Four estimates tested against bounds for hard-core bosons on a graph of six sites and eight bonds

The bonds ⟨ij⟩ are 1–2, 2–3, 2–4, 2–5, 2–6, 4–5, 4–6, 5–6. N bosons, at most one to a site, have H = Σ [V nᵢnⱼ − t(bᵢ†bⱼ + bⱼ†bᵢ)]. On which side of the lowest eigenvalue E₀ do the usual estimates from three moments of a state φ fall?
  (a) N = 2; t = 1; V = 3; φ is built from a configuration of lowest energy
  (b) N = 2; t = 1; V = 8; φ is spread over all configurations
  (c) N = 2; t = 1; V = −4 on 4–5, 4–6, 5–6 and 1 elsewhere; φ is spread over all configurations

Bounds are rounded outwards (lower ones down, upper ones up), while estimates and Ritz values are rounded to the nearest. Percentages come from the rounded numbers as printed.

(a) No off-diagonal element is positive, so by Perron–Frobenius some ground state is nonnegative and has every symmetry. Up to the site permutations (4 5 6), (1 3) and (4 5), the amplitudes (with their weights) are ψ₁ on 110000 (2), ψ₂ on 101000 (1), ψ₃ on 100100 (6), ψ₄ on 010100 (3), ψ₅ on 000110 (3). The weight w counts the configurations that share an amplitude. H is symmetric for the squared norm Σ wψ², and ⟨H⟩ = Σ wψ(Hψ)/Σ wψ². On the amplitudes, H acts as
  (Hψ)₁ = 3ψ₁ − ψ₂ − 3ψ₃
  (Hψ)₂ = −2ψ₁
  (Hψ)₃ = −ψ₁ − 2ψ₃ − ψ₄
  (Hψ)₄ = −2ψ₃ + ψ₄ − 2ψ₅
  (Hψ)₅ = −2ψ₄ + ψ₅

φ = (0, 1, 0, 0, 0) has Hφ = (−1, 0, 0, 0, 0) and H²φ = (−3, 2, 1, 0, 0). Its means of H, H² and H³ are 0, 2, 6, so its energy is η = 0, with variance σ² = 2 and third central moment κ = 6. In the span of φ and Hφ, the Ritz values are η + y ± √(y² + σ²) with y = κ/(2σ²), here 3/2 ± √(9/4 + 2) ≈ −0.562, 3.562, and φ's squared overlap with the lower state is p = [1 + y/√(y² + σ²)]/2 ≈ 0.864.

For any positive ψ, the lowest level is a weighted average of the entry-by-entry ratios Hψ/ψ, as the overlap of ψ with that nonnegative ground state shows. So the least ratio is a lower bound (Barta), while ⟨H⟩ is an upper bound. ψ = (25, 16, 46, 29, 14) gives Hψ = (−79, −50, −146, −91, −44), with ratios of about −3.16, −3.125, −3.17, −3.14, −3.14. The least gives E₀ ≥ −73/23 ≥ −3.1740, and ⟨H⟩ = (−3950 − 800 − 40296 − 7917 − 1848)/(1250 + 256 + 12696 + 2523 + 588) ≤ −3.1658.

Hence −3.1740 ≤ E₀ ≤ −3.1658, a gap of 0.26% of the trial energy's depth below the best unsymmetrized configuration (at 0). Numerically (uncertified) E₀ ≈ −3.16595, so the lower bound has 98% of the slack.

Set against that enclosure, the estimates from φ (with the Ritz values and p unrounded) are
  Weinstein, η − σ: −1.414, above E₀
  Temple, η − σ²/(β − η) with the upper Ritz value for β: −0.562, above E₀
  Davidson, which multiplies the lower Ritz value's gain on η by 2 − p: −0.638, above E₀
  connected moments, η − σ⁴/κ: −0.667, above E₀
Temple's formula has returned the lower Ritz value, an upper bound: it needs a β that is at most the second level. Weinstein's interval η ± σ always holds some level, but here not the lowest.

(b) Now
  (Hψ)₁ = 8ψ₁ − ψ₂ − 3ψ₃
  (Hψ)₂ = −2ψ₁
  (Hψ)₃ = −ψ₁ − 2ψ₃ − ψ₄
  (Hψ)₄ = −2ψ₃ + 6ψ₄ − 2ψ₅
  (Hψ)₅ = −2ψ₄ + 6ψ₅

φ = (1, 1, 1, 1, 1) has Hφ = (4, −2, −4, 2, 4) and H²φ = (46, −8, 2, 12, 20). Its means of H, H² and H³ are 0/15, 192/15, 648/15, so η = 0, with σ² = 64/5 and κ = 216/5. The Ritz values are 27/16 ± √(729/256 + 64/5) ≈ −2.268, 5.643, and p ≈ 0.713.

ψ = (5, 4, 16, 4, 1) gives Hψ = (−12, −10, −41, −10, −2), with ratios of about −2.4, −2.5, −2.56, −2.5, −2. The least gives E₀ ≥ −41/16 = −2.5625, and ⟨H⟩ = (−120 − 40 − 3936 − 120 − 6)/(50 + 16 + 1536 + 48 + 3) = −4222/1653 ≤ −2.5541.

Hence −2.5625 ≤ E₀ ≤ −2.5541, a gap of 0.33% of the trial energy's depth below the best unsymmetrized configuration (at 0). Numerically E₀ ≈ −2.55434, so the lower bound has 97% of the slack.

Set against that enclosure, the estimates from φ (with the Ritz values and p unrounded) are
  Weinstein: −3.578, below E₀
  Temple: −2.268, above E₀
  Davidson: −2.919, below E₀
  connected moments: −3.793, below E₀

(c) Now
  (Hψ)₁ = ψ₁ − ψ₂ − 3ψ₃
  (Hψ)₂ = −2ψ₁
  (Hψ)₃ = −ψ₁ − 2ψ₃ − ψ₄
  (Hψ)₄ = −2ψ₃ − ψ₄ − 2ψ₅
  (Hψ)₅ = −2ψ₄ − 6ψ₅

φ = (1, 1, 1, 1, 1) has Hφ = (−3, −2, −4, −5, −8) and H²φ = (11, 6, 16, 29, 58). Its means of H, H² and H³ are −71/15, 385/15, −2289/15, so η = −71/15, with σ² = 734/225 and κ = −772/3375. The Ritz values are −1750/367 ± √(37249/30305025 + 734/225) ≈ −6.575, −2.962, and p ≈ 0.490.

ψ = (1, 1, 2, 8, 21) gives Hψ = (−6, −2, −13, −54, −142), with ratios of about −6, −2, −6.5, −6.75, −6.76. The least gives E₀ ≥ −142/21 ≥ −6.7620, and ⟨H⟩ = (−12 − 2 − 156 − 1296 − 8946)/(2 + 1 + 24 + 192 + 1323) = −5206/771 ≤ −6.7522.

Hence −6.7620 ≤ E₀ ≤ −6.7522, a gap of 0.36% of the trial energy's depth below the best unsymmetrized configuration (at −4). Numerically E₀ ≈ −6.75531, so the lower bound has 68% of the slack.

Set against that enclosure, the estimates from φ (with the Ritz values and p unrounded) are
  Weinstein: −6.539, above E₀
  Temple: −6.575, above E₀
  Davidson: −7.514, below E₀
  connected moments: 41.791, above E₀